13 repelling beads joined by 16 springs

Classical beads a to m move in three dimensions. Each of the springs ab, al, bc, bm, cd, de, di, dk, ef, fg, fj, gh, hi, hj, kl, lm has the energy r²/2, and each of the 78 pairs of beads adds 1/r, r being their distance. Springs can cross. Enclose the lowest energy E₀.

Bounds are rounded outwards (lower ones down, upper ones up), the best c down, and energies in other dimensions up. Unless stated otherwise, gaps come from the printed bounds.

For any w > 0, 1/r ≥ m(w) − wr²/2 with m = (3/2)w^(1/3), and equality at w = 1/r³. Giving each pair a weight w leaves Σ m(w) plus a quadratic form in the positions, with the matrix Ω = L − L(w), where L is the springs' graph Laplacian and L(w) that of the weights. So Ω ⪰ 0 proves E₀ ≥ Σ m(w).

Equal weights. The degrees are 2, 3, 2, 4, 2, 3, 2, 3, 2, 2, 2, 3, 2, and det(λ − L) = λ(λ − 2)³(λ² − 5λ + 1)(λ² − 5λ + 5)²(λ³ − 11λ² + 35λ − 26). Its lowest nonzero root, 0.2087, must cover the eigenvalue 13w of L(w), so w = 0.01605 (rounded down) and E₀ ≥ 29.51.

Paths. There are 16, 22, 16, 12, 8, 4 pairs at graph distances D = 1, 2, 3, 4, 5, 6. Try w = c/D³. By Cauchy–Schwarz a pair's r² is at most D times the sum of r² along a shortest path, so it loads each spring there by c/D², shared equally among such paths. The loads, divided by c, are
cd de di dk: 1 + 4/4 + (17/3)/9 + 6/16 + 4/25 + 2/36 = 3.2202
bc ef hi kl: 1 + 3/4 + 4/9 + 4/16 + 4/25 + 2/36 = 2.66
ab al bm fg fj gh hj lm: 1 + 2/4 + (7/6)/9 + 1/16 + 1/25 + 1/36 = 1.7599
Loads up to 1 keep Ω ⪰ 0, so c ≈ 0.3105. The unrounded c gives m ≈ 1.0158, 0.5079, 0.3386, 0.2539, 0.2032, 0.1693 and E₀ ≥ 38.19. Testing Ω directly allows c = 0.3872, for 41.10.

Free weights. E is convex in the Gram matrix of the beads, so its minimum in 12 dimensions is easy to find, and its unrounded distances give the best w, here rounded down.
pairs | D | r | w | m | r in 3D
ab al bm fg fj gh hj lm | 1 | 1.222 | 0.548 | 1.2275 | 1.22
bc ef hi kl | 1 | 1.484 | 0.305 | 1.0097 | 1.48
cd de di dk | 1 | 1.580 | 0.253 | 0.9487 | 1.58
ac ak cm eg ej gi ij km | 2 | 2.386 | 0.0736 | 0.6286 | 2.39
am gj | 2 | 1.418 | 0.35 | 1.0571 | 1.42
bd df dh dl | 2 | 2.904 | 0.0408 | 0.5164 | 2.91
bl fh | 2 | 1.551 | 0.268 | 0.9671 | 1.55
ce ci ek ik | 2 | 2.909 | 0.0406 | 0.5155 | 2.91
ck ei | 2 | 1.743 | 0.188 | 0.8593 | 1.74
ad dg dj dm | 3 | 3.495 | 0.0234 | 0.4290 | 3.50
be bi cf ch el fk hk il | 3 | 4.279 | 0.0127 | 0.3500 | 4.28
bk cl eh fi | 3 | 2.215 | 0.092 | 0.6772 | 2.21
ae ai cg cj em gk im jk | 4 | 4.871 | 0.00865 | 0.3079 | 4.74–5.00
bf bh fl hl | 4 | 5.704 | 0.00538 | 0.2628 | 5.71
af ah bg bj fm gl hm jl | 5 | 6.310 | 0.00398 | 0.2377 | 6.22–6.40
ag aj gm jm | 6 | 6.918 | 0.00302 | 0.2168 | 6.92
Ω has the diagonal 0.352, 1.154, 0.891, 2.731, 0.891, 1.154, 0.352, 1.154, 0.891, 0.352, 0.891, 1.154, 0.352, and exact elimination finds only the positive pivots 0.352, 0.574, 0.247, 0.862, 0.489, 0.319, 0.009, 0.173, 0.005, 0.002, 0.01, 0.003. So E₀ ≥ 46.085. Weights of 14 digits (0.02 s) give 46.1061, and with the best of 150 descents in 3D,
46.1061 ≤ E₀ ≤ 46.1082.

Relative to the upper bound, the gap is 36% with equal weights, 17% with paths, 11% with the best c and 0.0046% with free weights. The relaxed optimum spans 5 dimensions (numerically), with Σx² = 85.1, 2.72, 2.72, 1.01, 1.01 along its principal axes. The trial has Σx² = 85.2, 3.72, 3.72. Of the gap, from unrounded values, under 0.1% is the quadratic form Ω, and the tangents lose over 99.9%, led by the rows of ae (82.0%) and af (17.8%). The best energies found in 1D (60.5692) and in 2D (47.1245) obey the same bound.